Free energy of a sixteen-vertex model on the square lattice

Each edge of the infinite square lattice is empty (0) or carries a bond (1). A vertex has Boltzmann weight 2 with no bond, two bonds in line or three bonds; 1 with one bond; 3 with four bonds; and is otherwise forbidden. Bound κ = lim Z^(1/N), where Z sums these weights on a rectangle of N vertices, with the outgoing edges free. The free energy per vertex is −kT ln κ.

Bounds are rounded outwards (lower ones down, upper ones up), and the gaps between them come from the printed numbers.

Let λₙ and μₙ be the growth factors of Z per row on an open strip and on a cylinder, with rows of n vertices. Building Z column by column instead uses a matrix S that is symmetric, because the weights are mirror symmetric. Rayleigh's principle for S, with half of a strip as trial vector, gives κ^(n−m) ≥ λₙ/λₘ for even m < n, and tr Sⁿ gives κⁿ ≤ μₙ for even n (Calkin–Wilf).

Each growth factor is the top eigenvalue of a transfer matrix T, in which a row stands for the n edges that lead to the next. Rows equivalent under spatial symmetry form one class. Entry (i, j) sums the weights of all rows of class j that can follow one of class i. Rows that are forbidden, or that nothing can follow, are left out.

With no vertices a row is one free edge, so λ₀ = 2.
Strip of 1, on 0, 1: T = [6 3; 3 9], so λ₁ = (15 + 3√5)/2 ≈ 10.854.
Strip of 2, on 00, 01, 11: T = [18 18 5; 9 32 14; 5 28 41] has the characteristic factor x² − 69x + 529, so λ₂ = (69 + 23√5)/2 ≈ 60.215.
Cylinder of 2, joined both ways round, on 00, 01, 11: T = [10 12 5; 6 19 8; 5 16 21] has the characteristic factor x³ − 50x² + 574x − 1683, so μ₂ ≈ 34.957.
Strip of 3, on 000, 001, 010, 011, 101, 111: T = [54 54 27 30 14 9; 27 95 15 51 41 24; 27 30 81 84 9 22; 15 51 42 145 24 64; 14 82 9 48 122 66; 9 48 22 128 66 187] maps (5, 8, 8, 13, 13, 21) to (1679, 2715, 2694, 4360, 4394, 7054), so 4360/13 ≤ λ₃ ≤ 2715/8. Numerically, λ₃ ≈ 336.49.
Cylinder of 3, on 000, 001, 011, 111: T = [28 45 30 9; 15 61 53 14; 10 53 90 34; 9 42 102 95] maps (10, 14, 21, 32) to (1828, 2565, 3820, 5860), so 3820/21 ≤ μ₃ ≤ 2565/14. Numerically, μ₃ ≈ 182.60.
Strip of 4, on 0000, 0001, 0010, 0011, 0101, 0110, 0111, 1001, 1011, 1111: T = [162 162 162 90 84 45 54 41 48 17; 81 284 87 150 147 27 89 122 135 44; 81 87 288 153 150 126 138 24 81 38; 45 150 153 386 136 66 230 66 231 110; 42 147 150 136 383 72 236 69 234 104; 45 54 252 132 144 369 384 17 76 100; 27 89 138 230 236 192 661 44 214 292; 41 244 48 132 138 17 88 365 384 116; 24 135 81 231 234 38 214 192 672 302; 17 88 76 220 208 100 584 116 604 853] maps (5, 8, 8, 13, 13, 13, 21, 13, 21, 34) to (9502, 15371, 15185, 24572, 24572, 24339, 39380, 24873, 39757, 63719), so 24339/13 ≤ λ₄ ≤ 15371/8. Numerically, λ₄ ≈ 1884.8.
Cylinder of 4, on 0000, 0001, 0011, 0101, 0111, 1111: T = [82 168 100 48 72 17; 42 196 164 81 129 26; 25 164 274 76 248 60; 24 162 152 201 252 56; 18 129 248 126 458 154; 17 104 240 112 616 433] maps (4, 6, 9, 9, 14, 22) to (4050, 5927, 9026, 9005, 14012, 22010), so 5927/6 ≤ μ₄ ≤ 4050/4. Numerically, μ₄ ≈ 1000.2.

Each eigenvalue lies between a Rayleigh quotient and the largest ratio (Tv)ᵢ/vᵢ of a positive vector (Collatz–Wielandt), and what follows uses those enclosures unrounded, or the exact values. The table skips some odd n, takes the best m, and gives the least gap so far in ln κ over the estimated entropy, Δ ≈ 0.985 per vertex.
n | m | κ ≥ | κ ≤ | gap/Δ | time
1 | 0 | 5.4270 | – | – | <0.01 s
2 | 0 | 5.4870 | 5.9125 | 7.6% | <0.01 s
3 | 2 | 5.5881 | – | 5.7% | <0.01 s
4 | 2 | 5.5948 | 5.6238 | 0.52% | <0.01 s
5 | 4 | 5.6058 | – | 0.33% | <0.01 s
6 | 4 | 5.6065 | 5.6091 | 0.047% | <0.01 s
8 | 6 | 5.60780 | 5.60805 | 0.0045% | <0.01 s
10 | 8 | 5.607944 | 5.607968 | 0.00043% | 0.02 s
12 | 10 | 5.6079588 | 5.6079613 | 4.5×10⁻⁵% | 0.05 s
14 | 12 | 5.60796045 | 5.60796071 | 4.7×10⁻⁶% | 0.2 s
16 | 14 | 5.607960623 | 5.607960649 | 4.7×10⁻⁷% | 1 s

Altogether 1.7241871281 ≤ ln κ ≤ 1.7241871328. With all weights raised to the powers 1 ∓ 0.0002, μ₁₆ gives κ ≤ 5.607131307 and κ ≤ 5.608790156. As ln κ is convex in that power, chords to κ ≥ 5.607960623 bound its slope, the mean log weight per vertex: 0.739464 ≤ ⟨ln w⟩ ≤ 0.739549. So the entropy has 0.984638 ≤ ln κ − ⟨ln w⟩ ≤ 0.984724.